A contact force in a quartic potential

(a) A particle on the line has H = −d²/dx² − δ(x) + V with V = 9x⁴ + x² + |x|/2 (ħ²/2m = 1). Enclose its lowest energy E₀.
(b) As in (a), with H = −d²/dx² − 2δ(x) + V.
(c) As in (a), with H = −d²/dx² − 3δ(x) + V.

Bounds are rounded outwards (lower ones down, upper ones up). Gaps and percentages come from the rounded numbers as printed.

(a) The ground state is even, so work on x > 0. The energy is ∫(ψ′² + Vψ²) − (1/2)ψ(0)². Completing the square with any W gives ∫((ψ′ + Wψ)² + Uψ²), with U = V + W′ − W², plus a boundary term. The boundary term is (W(0) − 1/2)ψ(0)², so W(0) = 1/2 gives E₀ ≥ inf U.

For W = 1/2, U = 9x⁴ + x² + x/2 − 1/4, and
  U + 1/4 = 9x⁴ + x² + x/2 ≥ 0
so E₀ ≥ −1/4 = −0.25.

With W = 1/2 + ax, inf U is largest near a = 1.66. For W = 1/2 + 2x, U = 9x⁴ + x² + x/2 + 2 − (4x² + 2x + 1/4), and
  U − 4/5 = 9x⁴ − 3x² − 3x/2 + 19/20 = (x − 1/2)²(9x² + 9x + 15/4) + 1/80 ≥ 0
so E₀ ≥ 4/5 = 0.8.

With W = 1/2 + ax + bx², inf U is largest near a = 1.57 and b = 1.24. For W = 1/2 + 25x/16 + 5x²/4, U = 9x⁴ + x² + x/2 + 5x/2 + 25/16 − (25x⁴/16 + 125x³/32 + 945x²/256 + 25x/16 + 1/4), and
  U − 21/16 = 119x⁴/16 − 125x³/32 − 689x²/256 + 23x/16 = x(x − 7/12)²(119x/16 + 833/303) + (3267/1616)x(x − 148/297)² ≥ 0
so E₀ ≥ 21/16 > 1.31.

Upper bound. In this form of the energy a trial state needs no condition at 0. Take ψ = (1 + 3x)φ with φ = e^(−3x), so that ψ′/φ = −9x. Averaging over the normalized φ², ⟨xⁿ⁺¹⟩/⟨xⁿ⟩ = (n + 1)/6, so ⟨x⟩ = 1/6, ⟨x²⟩ = 1/18, ⟨x³⟩ = 1/36, ⟨x⁴⟩ = 1/54, ⟨x⁵⟩ = 5/324 and ⟨x⁶⟩ = 5/324. Then
  norm = ⟨9x² + 6x + 1⟩ = 1/2 + 1 + 1 = 5/2
  kinetic = ⟨81x²⟩ = 9/2
  potential = ⟨81x⁶ + 54x⁵ + 18x⁴ + 21x³/2 + 4x² + x/2⟩ = 5/4 + 5/6 + 1/3 + 7/24 + 2/9 + 1/12 = 217/72
Also ψ(0)²/∫φ² = 6, so E₀ ≤ (9/2 + 217/72 − 3)/(5/2) = 65/36 < 1.81.

So 1.31 ≤ E₀ ≤ 1.81, a gap of 29% of the height above the sum of min V and the bare contact level (1.73). Numerically (uncertified) E₀ ≈ 1.480. On the same scale the lower bounds −0.25, 0.80 and 1.31 miss it by 100%, 39% and 9.8%, and the upper by 19%.

(b) The energy is ∫(ψ′² + Vψ²) − ψ(0)². The boundary term is (W(0) − 1)ψ(0)², so W(0) = 1 gives E₀ ≥ inf U.

For W = 1, U = 9x⁴ + x² + x/2 − 1, and
  U + 1 = 9x⁴ + x² + x/2 ≥ 0
so E₀ ≥ −1.

With W = 1 + ax, inf U is largest near a = 1.06. For W = 1 + x, U = 9x⁴ + x² + x/2 + 1 − (x² + 2x + 1), and
  U + 2/5 = 9x⁴ − 3x/2 + 2/5 = x(x − 1/3)²(9x + 6) + 3(x − 13/36)² + 19/2160 ≥ 0
so E₀ ≥ −2/5 = −0.4.

With W = 1 + ax + bx², inf U is largest near a = 1.02 and b = 1.39. For W = 1 + x + 3x²/2, U = 9x⁴ + x² + x/2 + 3x + 1 − (9x⁴/4 + 3x³ + 4x² + 2x + 1), and
  U = (27/4)x²(x − 2/3)² + 6x(x − 1/2)² ≥ 0
so E₀ ≥ 0.

Upper bound. Take ψ = (1 + 7x/2)φ with φ = e^(−7x/2), so that ψ′/φ = −49x/4. Averaging over the normalized φ², ⟨xⁿ⁺¹⟩/⟨xⁿ⟩ = (n + 1)/7, so ⟨x⟩ = 1/7, ⟨x²⟩ = 2/49, ⟨x³⟩ = 6/343, ⟨x⁴⟩ = 24/2401, ⟨x⁵⟩ = 120/16807 and ⟨x⁶⟩ = 720/117649. Then
  norm = ⟨49x²/4 + 7x + 1⟩ = 1/2 + 1 + 1 = 5/2
  kinetic = ⟨2401x²/16⟩ = 49/8
  potential = ⟨441x⁶/4 + 63x⁵ + 85x⁴/4 + 105x³/8 + 9x²/2 + x/2⟩ = 1620/2401 + 1080/2401 + 510/2401 + 45/196 + 9/49 + 1/14 = 17495/9604
Also ψ(0)²/∫φ² = 7, so E₀ ≤ (49/8 + 17495/9604 − 7)/(5/2) = 18183/48020 < 0.38.

So 0.00 ≤ E₀ ≤ 0.38, a gap of 33% of the height above the sum of min V and the bare contact level (1.16). Numerically (uncertified) E₀ ≈ 0.156. On the same scale the lower bounds −1.00, −0.40 and 0.00 miss it by 100%, 48% and 13%, and the upper by 19%.

(c) The energy is ∫(ψ′² + Vψ²) − (3/2)ψ(0)². The boundary term is (W(0) − 3/2)ψ(0)², so W(0) = 3/2 gives E₀ ≥ inf U.

For W = 3/2, U = 9x⁴ + x² + x/2 − 9/4, and
  U + 9/4 = 9x⁴ + x² + x/2 ≥ 0
so E₀ ≥ −9/4 = −2.25.

With W = 3/2 + ax, inf U is largest near a = 0.607. For W = 3/2 + x/2, U = 9x⁴ + x² + x/2 + 1/2 − (x²/4 + 3x/2 + 9/4), and
  U + 77/40 = 9x⁴ + 3x²/4 − x + 7/40 = 9(x² − 1/12)² + (9/4)(x − 2/9)² + 1/720 ≥ 0
so E₀ ≥ −77/40 = −1.925.

With W = 3/2 + ax + bx², inf U is largest near a = 0.644 and b = 1.31. For W = 3/2 + 16x/25 + 34x²/25, U = 9x⁴ + x² + x/2 + 68x/25 + 16/25 − (1156x⁴/625 + 1088x³/625 + 2806x²/625 + 48x/25 + 9/4), and
  U + 81/50 = (x − 1/2)²(4469x²/625 + 134x/25 + 1/25) + 31x³/625 + 107x²/2500 ≥ 0
so E₀ ≥ −81/50 = −1.62.

Upper bound. Take ψ = (1 + 2x)φ with φ = e^(−7x/2), so that ψ′/φ = −7x − 3/2. Averaging over the normalized φ², ⟨xⁿ⁺¹⟩/⟨xⁿ⟩ = (n + 1)/7, so ⟨x⟩ = 1/7, ⟨x²⟩ = 2/49, ⟨x³⟩ = 6/343, ⟨x⁴⟩ = 24/2401, ⟨x⁵⟩ = 120/16807 and ⟨x⁶⟩ = 720/117649. Then
  norm = ⟨4x² + 4x + 1⟩ = 8/49 + 4/7 + 1 = 85/49
  kinetic = ⟨49x² + 21x + 9/4⟩ = 2 + 3 + 9/4 = 29/4
  potential = ⟨36x⁶ + 36x⁵ + 13x⁴ + 6x³ + 3x² + x/2⟩ = 25920/117649 + 4320/16807 + 312/2401 + 36/343 + 6/49 + 1/14 = 213211/235298
Also ψ(0)²/∫φ² = 7, so E₀ ≤ (29/4 + 213211/235298 − 21/2)/(85/49) < −1.351.

So −1.620 ≤ E₀ ≤ −1.351, a gap of 35% of the height above the sum of min V and the bare contact level (0.767). Numerically (uncertified) E₀ ≈ −1.4833. On the same scale the lower bounds −2.250, −1.925 and −1.620 miss it by 100%, 58% and 18%, and the upper by 17%.